Magnetization steps of spins 1/2 on a polyhedron of 4 triangles and 8 quadrilaterals

All 12 sites have spin s = 1/2. H = Σ J Sᵢ·Sⱼ over 22 bonds:
J = 1 on the path 1–2–…–12, 1–4, 1–8, 2–4, 2–7, 3–6, 5–8, 5–10, 6–11, 7–12, 9–11, 9–12
Bound the lowest energy E(S) of each total spin. With M the total Sᶻ, which M are provably the ground state's in H − hM?

Bounds on E(S) are rounded outwards (lower ones down, upper ones up). Gaps, steps and percentages come from the printed numbers.

The polarized state has E(6) = 22×0.25 = 5.5. A magnon Σ uᵢS⁻ᵢ lowers this by ε if εuᵢ = Σⱼ J sⱼ(uᵢ − uⱼ). Here Σⱼ J sⱼ is 1.5 on {1,3,10,12} and 2 on {2,4…9,11}, which leads to ε(ε − 1/2)(ε − 3/2)(ε − 2)³(ε − 5/2)(ε − 7/2)(ε² − 4ε + 13/4)² = 0. The largest ε is 3.5. Magnons are bosons whose hard cores and SᶻSᶻ repulsion (J > 0) only raise the energy, so E(6 − k) ≥ 5.5 − 3.5k, and ε is the saturation field. A mode with this ε has u = 2 on {5,7}, 1 on {1,3,9,11}, −1 on {2,4,10,12} and −2 on {6,8}.

For S = 2, split H − (18/11)M into solvable pieces and their symmetry images, whose minima add up to a lower bound. S(A) sums the spins on the sites A, and a ⊗ b → c gives the sizes of two spins and of their sum. M′ is a piece's own M:
  (2/11) S₁·S₈ − (2/11)M′ is least at 1/2 ⊗ 1/2 → 0: (2/11)×(−3/4) − (2/11)×0 = −3/22; likewise S₃·S₆, S₅·S₁₀ and S₇·S₁₂
  (2/11) S₂·S₇ − (2/11)M′ is least at 1/2 ⊗ 1/2 → 0: (2/11)×(−3/4) − (2/11)×0 = −3/22; likewise S₄·S₅, S₆·S₁₁ and S₈·S₉
  (2/11) S₂·S(1,3) − (3/11)M′ is least at 1/2 ⊗ 1 → 1/2: (2/11)×(−1) − (3/11)×(1/2) = −7/22; likewise S₄·S(1,3), S₉·S(10,12) and S₁₁·S(10,12)
  (2/11) S₅·S(4,6,8,10) is least at 1/2 ⊗ 2 → 3/2: (2/11)×(−3/2) = −3/11; likewise S₆·S(3,5,7,11), S₇·S(2,6,8,12) and S₈·S(1,5,7,9)
  (1/4) S(1,2,4)² − (3/11)M′ is least at spin 1/2: (1/4)×(3/4) − (3/11)×(1/2) = 9/176; likewise S(2,3,4)², S(9,10,11)² and S(9,11,12)²
  (7/22) S(1,5)·S(4,8) − (7/22)M′ is least at 1 ⊗ 1 → 0: (7/22)×(−2) − (7/22)×0 = −7/11 [8 images]
Bonds in several pieces get their full J: 1/2 + 7/22 + 2/11 = 1 on 1–2; 2×7/22 + 2×2/11 = 1 on 1–8, 2–7, 5–6; 2×1/2 = 1 on 2–4 (and bonds equivalent by symmetry). The pieces' fields total 2×7/22 + 3×3/11 + 2/11 = 18/11 on 1, 2, 3, 4, 9, 10, 11, 12; 4×7/22 + 2×2/11 = 18/11 on 5, 6, 7, 8. Subtract the squares' s(s+1) terms, 9/4. The sum is −4×3/22 − 4×3/22 − 4×7/22 − 4×3/11 + 4×9/176 − 8×7/11 − 9/4 = −233/22, so at M = S, E(S) ≥ −233/22 + (18/11)S.

A moment bound minimizes ⟨H⟩ requiring only ⟨O†O⟩ ≥ 0 for spin polynomials O of a given degree (at degree 3, scalars and vectors on connected sites), and that S² acts as S(S+1) in the moments used. From degree 2 it also uses two facts about a sector's lowest state: ⟨[H, Sᵢ·Sⱼ×Sₖ]⟩ = 0, and ⟨[O, [H, O]]⟩ ≥ 0 for O = Σ c Sᵢ·Sⱼ. At S = 2 the sizes are 15 (<0.1 s), 243 (0.3 s) and 1101 (2 s) moments. Certified bounds on E(S), with the pieces retuned for each S:
S | multiplets | magnons ≥ | pieces ≥ | degree 1 ≥ | degree 2 ≥ | degree 3 ≥ | trial ≤
5 | 11 | 2.000 | 1.875 | −5.376 | 1.999 | 1.999 | 2.000
4 | 54 | −1.500 | −1.750 | −8.096 | −1.044 | −0.966 | −0.955
3 | 154 | −5.000 | −5.000 | −10.263 | −3.500 | −3.405 | −3.357
2 | 275 | −8.500 | −7.319 | −11.883 | −5.325 | −5.253 | −5.193
1 | 297 | −12.000 | −8.000 | −12.962 | −6.533 | −6.473 | −6.424
0 | 132 | −15.500 | −8.000 | −13.501 | −7.122 | −7.087 | −7.083

Relative to the spectrum's width, about 5.5 + 7.083 = 12.583, the worst gaps to the trial energies are 67% for magnons (at S = 0), 17% for pieces (at S = 2), 59% for degree 1 (at S = 5), 1.1% for degree 2 (at S = 3) and 0.48% for degree 3 (at S = 2).

M = S is lowest wherever its trial energy − hS is below the lower bound − hS′ of every other spin S′. That proves these steps below saturation:
  M = 0 between h = 0 and −6.473 + 7.083 = 0.61
  M = 1 between h = −6.424 + 7.087 = 0.663 and −5.253 + 6.424 = 1.171
  M = 2 between h = −5.193 + 6.473 = 1.28 and −3.405 + 5.193 = 1.788
  M = 3 between h = −3.357 + 5.253 = 1.896 and −0.966 + 3.357 = 2.391
  M = 4 between h = −0.955 + 3.405 = 2.45 and 2 + 0.955 = 2.955
  M = 5 between h = 2 + 0.966 = 2.966 and 5.5 − 2 = 3.5
The widest of these, at M = 0, spans 17% of the saturation field.